Three proposed lower bounds for three attracting masses, 2, 7 and 7

In the 3D continuum (ħ = 1), three particles with masses 2, 7 and 7 have
H = p₁²/4 + p₂²/14 + p₃²/14 − 1/r₁₂ − 1/r₁₃ − 2/r₂₃.
E is the bottom of the spectrum at zero total momentum, with no exchange symmetry imposed.
Test these claims.
(a) Replace each −g/r by its tangent in r², −3g/(2d) + gr²/(2d³), with g/d³ = 0.5mᵢmⱼ. All six modes then have frequency √8, so E ≥ 3√8 − 1.5·(7^(1/3) + 7^(1/3) + 98^(1/3)).
(b) Give the pairs 9/16, 9/16 and 7/8 of their own relative kinetic energy, which divides their ground states by those numbers: E ≥ −(7/9)/(9/16) − (7/9)/(9/16) − 7/(7/8).
(c) With reduced masses 14/9, 14/9 and 7/2, no pair can lie below its own ground state, so E ≥ −7/9 − 7/9 − 7.

Final and intermediate bounds are rounded outwards (lower ones down, upper ones up) unless marked otherwise, with their coefficients rounded in the safe direction. Gaps come from the printed bounds.

1. A trial state. Any state's mean energy bounds E from above. Put r₁₂ = x + y, r₁₃ = x + z, r₂₃ = y + z, with volume r₁₂r₁₃r₂₃ dx dy dz. For the weight exp(−αx − βy − γz), let Π = αβγ. In units of 1/Π³, the overlap (the integral of 1) is 2(α + β + γ)(αβ + αγ + βγ) − 4Π, and the integral of 1/r₁₂ is 2α²β² + (α + β + γ)Π. By parts, ψ = e^(−F) has ⟨p²⟩ = ⟨∇²F⟩/2. Take ψ = exp(−r₁₂/2 − r₁₃/2 − 2r₂₃).
ψ² has (α, β, γ) = (2, 5, 5), Π = 50 and overlap 2·12·45 − 4·50 = 880. 1/r₁₂ gives 2·10² + 600 = 800, 1/r₁₃ gives 2·10² + 600 = 800 and 1/r₂₃ gives 2·25² + 600 = 1850.
Then p₁² gives (1/2)·800 + (1/2)·800 = 800, p₂² gives (1/2)·800 + 2·1850 = 4100 and p₃² gives (1/2)·800 + 2·1850 = 4100. The kinetic energy is (1/4)·800 + (1/14)·4100 + (1/14)·4100 = 5500/7 and the net attraction is 800 + 800 + 2·1850 = 5300.
Multiplying the exponents by λ gives ⟨H⟩ ≤ 0.89286λ² − 6.0227λ. At λ ≈ 3.373, E ≤ −6.0227²/(4·0.89286) ≤ −10.15.

2. A bound that holds. Each of these momenta is conjugate to its pair's separation, and is squared using p₁ + p₂ + p₃ = 0:
k₁₂ = 0.9p₁ − p₂/10, k₁₂² = 0.9p₁² + p₂²/10 − 0.09p₃²
k₁₃ = 0.9p₁ − p₃/10, k₁₃² = 0.9p₁² − 0.09p₂² + p₃²/10
k₂₃ = p₂/2 − p₃/2, k₂₃² = −p₁²/4 + p₂²/2 + p₃²/2
The kinetic energy is at least 0.158k₁₂² + 0.158k₁₃² + 0.139k₂₃², term by term:
p₁²: 0.9·0.158 + 0.9·0.158 − (1/4)·0.139 ≤ 1/4
p₂²: 0.1·0.158 − 0.09·0.158 + (1/2)·0.139 ≤ 1/14
p₃²: −0.09·0.158 + 0.1·0.158 + (1/2)·0.139 ≤ 1/14
As ak² − g/r ≥ −g²/(4a), E ≥ −(2/0.158 + 4/0.139)/4 ≥ −10.36.

3. The claims.
(a) comes to −4.17 (rounded down), and is false: the trial state lies at least 5.98 below it. −1/r is concave in r², so its tangents lie above it, and the number is an upper bound.
(b) comes to −10.77 (rounded down), and is sound. At zero total momentum the pairs' kinetic energies add up to the total with the weights (mᵢ + mⱼ)/16, which are 9/16, 9/16 and 7/8.
(c) comes to −8.56 (rounded down), and is false: the trial state lies at least 1.59 below it. At zero total momentum the pairs' kinetic energies add up to the total only with the weights (mᵢ + mⱼ)/16, which are 9/16, 9/16 and 7/8.

Result: −10.36 ≤ E ≤ −10.15. Relative to the trial state's total binding, 10.15, the gaps are 2.1% (shared kinetic energy) and 6.1% (claim (b)).